Onsager's bound for 42 line charges in a round harmonic trap

42 classical line charges (or point vortices) move in a plane: 12 of kind A (charge q = 2, stiffness s = 1) and 30 of kind B (charge q = 3, stiffness s = 4). A pair at distance r has the energy −qq′ ln r, and the trap gives each particle qsρ²/2, where ρ is its distance from the centre. Enclose the lowest energy E₀.

Bounds are rounded outwards (lower ones down, upper ones up). Percentage gaps come from the printed bounds.

Onsager's idea is to smear each charge over a disc of radius a. By Newton's theorem that can only lower the repulsions, and it adds the self-energy q²(1/8 − ½ ln a). The result is a charged fluid, whose energy is convex in its density, so it can't lie below the fluid's equilibrium.

The fluid. A layer that encloses the charge y balances at ρ² = y/s, and adds (y/2)(1 − ln(y/s)) per unit charge, whose integral is y²(3/8 − ¼ ln(y/s)). Stiffer kinds lie inside, with empty gaps between them.
kind | y | ρ | energy
B | 0 to 90 | 0 to 4.743 | −3267.369
A | 90 to 114 | 9.487 to 10.677 | −4439.794
The total is −7707.163.

Smearing also raises a particle's trap energy by (1/4)qsa². The two costs are least at a² = q/s, when the disc has the fluid's density, and then total q²(3/8 − ½ ln a). The table uses the unrounded a.
kind | a | cost each | cost in all
A | 1.4142 | 0.80685 | 9.682
B | 0.866 | 4.02228 | 120.668
Subtracting 130.350 gives E₀ ≥ −7837.52.

The best of 300 numerical descents gives −7837.52 ≤ E₀ ≤ −7827.78. Its particles lie at these ρ:
kind | fluid | crystal | 2a | median distance to the nearest particle of any kind
A | 9.49–10.68 | 12 at 10.05 | 2.83 | 5.19
B | 0.00–4.74 | 4 at 1.06–1.09, 10 at 2.43–2.62, 16 at 3.97–4.09 | 1.73 | 1.52

Overlapping discs account for 1.9% of the gap (uncertified, from unrounded values): 54 BB pairs within 1.73, the closest at 1.47. The rest is the smeared crystal's energy above the fluid's. Relative to Σq² = 318, the gap is 3.1%. Other shapes, each at its best size, do no better:
smearing | lower bound | gap
hollow rings | −7852.9 | 7.9%
Gaussian clouds | −7843.7 | 5.0%
discs of one radius, 0.91 | −7841.5 | 4.3%